Bounds on ground-state correlations in the spinless t–V model on a chain with hexagons and five sites per cell at n = 1/2

Spinless fermions move on an infinite one-dimensional lattice with sites A, B, C, D and E in each cell. Each cell's bonds, with the far end's cell offset in brackets, are of four types:
  α: A–D, C–E
  β: B–E, A–B(1)
  γ: C–D
  δ: B–B(1)
Coordination numbers are 2 for A, C, D and E, and 4 for B.

  H = Σ_bonds [−t T_ij + V q_i q_j],

with T_ij = c†_i c_j + h.c. and q_i = n_i − ½. Here t = 1 and V = 6. There are n = 1/2 fermions per site, or 5/2 per cell, and e is the ground-state energy per site. What can be proved about ⟨q(A0) q(D0)⟩ and ⟨T(A0,D0)⟩ and about other local means, in any ground state averaged over the translations and point symmetries of H? Sites are named by position, so B1 is site B of cell 1.

Bounds and proved ranges are rounded outwards (lower ends down, upper ends up), and a tiny safety margin can shift even round values. Percentages and ratios come from the printed numbers.

Averaging also over the particle–hole symmetry changes none of the means bounded here. The state's expectation values (moments) have the given density, and obey four more kinds of constraint. Minimizing and maximizing a mean over all symmetric moments that do so is a semidefinite program, whose dual certifies the range.

Positivity: ⟨O†O⟩ ≥ 0 for every O on one bond, and for all linear combinations of the following. Operators are taken from windows: those of radius 0 to 7, counted in bonds, around the sites C0 D0 hold 2, 4, 6, 10, 18, 28, 38 and 48 sites. The largest supplies c_i. That of radius 4 supplies n_i; c†_i c_j; c_i c_j; q_i c_j. Here a pair i, j is a bond. Adjoints are included. Positivity is also imposed for all O on the sites A0 B0 C0 D0 E0 B1. These involve 594 moments and give e ≥ −1.9576.

Energy: a ground state lies below every trial state. Uncorrelated sites, filled at random, have energy 0. A Hartree–Fock state in a doubled cell (densities that differ by up to 0.96 on equivalent sites) gives e ≤ −1.9387. A matrix-product state of bond dimension 16 gives e ≤ −1.9401. So the moments' energy is held below −1.9401.

Stationarity: ⟨[H, O]⟩ = 0 for every number-conserving O. A search among O of low degree gave 29 independent equations with no new moments, raising the bound to −1.9523.

Stability: the state is a ground state of H − μN for some chemical potential μ, so ⟨O†[H − μN, O]⟩ ≥ 0. This is imposed for linear combinations of one-site operators from the window of radius 4. Particle–hole symmetry allows μ = 0, so they may add or remove particles. For Hermitian O it is the sum rule ⟨[O, [H, O]]⟩ ≥ 0:
  O = q(A0) gives ⟨T(A0,D0)⟩ + ⟨T(A0,B1)⟩ ≥ 0.

The table has the proved ranges as constraints are added, and then as some are weakened again.
constraints | ⟨q(A0) q(D0)⟩ | ⟨T(A0,D0)⟩ | seconds
single bonds and energy | −0.2500 to 0.0813 | −1.000 to 1.000 | <0.1
positivity and energy | −0.2464 to −0.2108 | 0.185 to 0.504 | 2
+ stationarity | −0.2379 to −0.2246 | 0.269 to 0.428 | 2
+ stability | −0.2379 to −0.2246 | 0.269 to 0.428 | 2
no energy ceiling | −0.2473 to 0.1282 | −0.001 to 0.771 | 2
no energy ceiling and no stability | −0.2495 to 0.2500 | −0.838 to 0.821 | 2
For ⟨q(A0) q(D0)⟩, stationarity narrows the range by 63%. With no ceiling it is 28 times as wide, and there stability cuts 25% of the range. For ⟨T(A0,D0)⟩, stationarity narrows the range by 50%. With no ceiling it is 4.9 times as wide, and there stability cuts 53% of the range.

With all constraints, the proved ranges are these, beside uncertified values.
mean | bonds apart | proved range | best trial state | mean field
⟨T(A0,D0)⟩ | 1 | 0.269 to 0.428 | 0.316 | 0.307
⟨T(B0,E0)⟩ | 1 | 0.128 to 0.233 | 0.164 | 0.161
⟨T(B0,B1)⟩ | 1 | 0.021 to 0.259 | 0.112 | 0.109
⟨T(C0,D0)⟩ | 1 | 0.246 to 0.361 | 0.292 | 0.291
⟨q(A0) q(D0)⟩ | 1 | −0.2379 to −0.2246 | −0.2353 | −0.2354
⟨q(B0) q(B1)⟩ | 1 | −0.242 to −0.213 | −0.233 | −0.234
⟨q(B0) q(E0)⟩ | 1 | −0.236 to −0.209 | −0.230 | −0.231
⟨q(C0) q(D0)⟩ | 1 | −0.231 to −0.209 | −0.225 | −0.226
⟨q(A0) q(C0)⟩ | 2 | 0.191 to 0.215 | 0.211 | 0.211
⟨q(A0) q(E1)⟩ | 2 | 0.168 to 0.228 | 0.217 | 0.219
⟨q(B0) q(B2)⟩ | 2 | 0.186 to 0.242 | 0.230 | 0.231
⟨q(B0) q(E1)⟩ | 2 | 0.190 to 0.233 | 0.223 | 0.225
⟨q(B0) q(C0)⟩ | 2 | 0.191 to 0.222 | 0.216 | 0.217
⟨q(A0) q(B0)⟩ | 2 | 0.197 to 0.231 | 0.223 | 0.225

The ranges prove, for instance, ⟨T(A0,D0)⟩ > ⟨T(B0,E0)⟩, ⟨T(A0,D0)⟩ > ⟨T(B0,B1)⟩ and ⟨T(C0,D0)⟩ > ⟨T(B0,E0)⟩. They exclude none of the mean-field values. The energy itself is known to 0.63% of the 1.9401 gained over the uncorrelated sites: −1.9523 ≤ e ≤ −1.9401.